Certifying the spin gap of a C₉H₉ cation with one triangle in the Hubbard model

The neutral parent is C₉H₉, with the SMILES [CH2]C=C(C=C)C1=CC1=C. Its nine carbons, numbered in that order, have one π orbital each, and the nine bonds are 1–2–3–4–5, 6–7–8–9, 3–6 and 6–8. The Hamiltonian is H = −t Σ hᵢⱼ + U Σ nᵢ↑nᵢ↓, where hᵢⱼ = Σσ (c†ᵢσ cⱼσ + h.c.) hops along a bond. Here t = 1 and U = 3, so energies are in units of t.

For eight π electrons in this finite lattice model, E(S) is the lowest energy with total spin S. Which spin lies lowest, and by how much?

Bounds are rounded outwards (lower ones down, upper ones up). Gaps and percentages come from the rounded numbers.

The Hückel levels are −2.405, −1.663, −1, −0.423, 0, 1 (twice), 1.445 and 2.046, so eight free electrons close a shell below a gap of 0.423. Atom by atom, the frontier orbitals are (0.31, 0.13, −0.25, 0.13, 0.31, −0.37, −0.19, 0.29, 0.68) at −0.423 and (0.45, 0, −0.45, 0, 0.45, 0, 0.45, 0, −0.45) at 0. The table has the first four of the five possible spins.

S | multiplets | free electrons | E(S) ≤ (Lanczos vector)
0 | 5,292 | −10.98 | −7.115
1 | 7,560 | −10.56 | −7.009
2 | 2,700 | −8.56 | −5.913
3 | 315 | −5.90 | −4.352

The trial states suggest Δ = E(1) − E(0) ≈ 0.106, but a positive lower bound on Δ needs a lower bound on E(1) above −7.115. We minimize ⟨H⟩ over moments for which ⟨A†B⟩ is a positive semidefinite matrix, and verify the dual solution in interval arithmetic. The sector enters as ⟨A†Z⟩ = 0 for Z = Σnᵢ − 8 and the total Sᶻ − S and S⁺, which annihilate a multiplet's top state. Moments are averaged over the symmetry (1↔5, 2↔4). Rung 0 draws A and B from 1, cᵢσ, nᵢ, nᵢ↑nᵢ↓, cᵢ↑cᵢ↓ and the spins Sᵢ, and each later rung adds a family, all together with adjoints, spin-rotated images and i ↔ j.

rung | added | moments | seconds | E(0) ≥ | E(1) ≥ | Δ ≥ | Δ ≤
0 | – | 180 and 327 | 0.3 | −10.978 | −10.559 | −3.444 | 3.969
1 | nᵢ↓cᵢ↑ on the 9 atoms | 250 and 467 | 0.3 | −7.806 | −7.543 | −0.428 | 0.797
2 | Sᶻᵢcⱼ↑ + S⁻ᵢcⱼ↓ on the 9 bonds | 485 and 965 | 1.4 | −7.407 | −7.179 | −0.064 | 0.398
3 | Sᶻᵢcₖ↑ + S⁻ᵢcₖ↓ on the 9 pairs i, k two bonds apart | 835 and 1769 | 4.8 | −7.294 | −7.130 | −0.015 | 0.285
4 | c†ᵢσ cⱼσ′ and cᵢσ cⱼσ′ on the 9 bonds | 1043 and 2321 | 9.7 | −7.282 | −7.118 | −0.003 | 0.273
5 | nᵢcⱼ↑ on the 9 bonds | 1458 and 3189 | 26 | −7.249 | −7.083 | 0.032 | 0.240
6 | c†ⱼ↓cᵢ↑cᵢ↓ on the 9 bonds | 1985 and 4267 | 46 | −7.193 | −7.051 | 0.064 | 0.184

Rung 5 is the first to prove Δ > 0, and the last bracket is 113% as wide as the expected gap. For the other spins, rung 1 without the condition on S⁺ gives E(S) ≥ −6.514 for all S ≥ 2. So the ground state is a singlet, and these bounds put every other spin at least 0.064 higher. The differences of each rung's two lower bounds, 0.263, 0.228, 0.164, 0.164, 0.166 and 0.142 from rung 1 on, are only estimates. At rung 3, a rotation-invariant mixture with only ⟨S²⟩ ≥ 2 has 835 moments and gives E(1) ≥ −7.297, a loss of 0.167. Keeping Sᶻ = 1 but dropping the condition on S⁺ gives −7.130, with no loss at these digits.

Some uncertified moments at rung 6, beside the symmetry-averaged trial states', are:

moment | S = 0, optimum | S = 0, trial | S = 1, optimum | S = 1, trial
⟨Sᶻ₁⟩ | 0.000 | 0.000 | 0.198 | 0.201
⟨Sᶻ₂⟩ | 0.000 | 0.000 | −0.056 | −0.072
⟨Sᶻ₃⟩ | 0.000 | 0.000 | 0.157 | 0.175
⟨Sᶻ₆⟩ | 0.000 | 0.000 | 0.050 | 0.050
⟨Sᶻ₇⟩ | 0.000 | 0.000 | 0.116 | 0.115
⟨Sᶻ₈⟩ | 0.000 | 0.000 | −0.003 | −0.003
⟨Sᶻ₉⟩ | 0.000 | 0.000 | 0.396 | 0.407
⟨h₁₂⟩ | 1.357 | 1.396 | 1.310 | 1.341
⟨h₂₃⟩ | 0.923 | 0.884 | 0.943 | 0.926
⟨h₃₆⟩ | 0.912 | 0.907 | 0.807 | 0.789
⟨h₆₇⟩ | 1.185 | 1.220 | 1.087 | 1.094
⟨h₆₈⟩ | 0.811 | 0.801 | 1.009 | 1.026
⟨h₇₈⟩ | 1.119 | 1.118 | 1.147 | 1.161
⟨h₈₉⟩ | 1.022 | 1.041 | 0.831 | 0.807
electrons per orbital at −1.000 | 1.800 | 1.801 | 1.779 | 1.792
electrons per orbital at −0.423 | 1.468 | 1.541 | 1.010 | 0.990
electrons per orbital at 0.000 | 0.501 | 0.419 | 0.964 | 0.984
electrons per orbital at 1.000 | 0.137 | 0.137 | 0.152 | 0.144

For other values of U the first rungs give these lower bounds on Δ.

U | E(0) ≤ | E(1) ≤ | difference | rung 1 | rung 2 | rung 3 | rung 4
1 | −9.356 | −9.097 | 0.259 | 0.154 | 0.225 | 0.235 | 0.237
2 | −8.086 | −7.924 | 0.162 | −0.164 | 0.062 | 0.092 | 0.098
4 | −6.376 | −6.304 | 0.072 | −0.626 | −0.159 | −0.095 | −0.075
8 | −4.750 | −4.727 | 0.023 | −0.992 | −0.327 | −0.232 | −0.191
16 | −3.651 | −3.646 | 0.005 | −1.136 | −0.383 | −0.279 | −0.237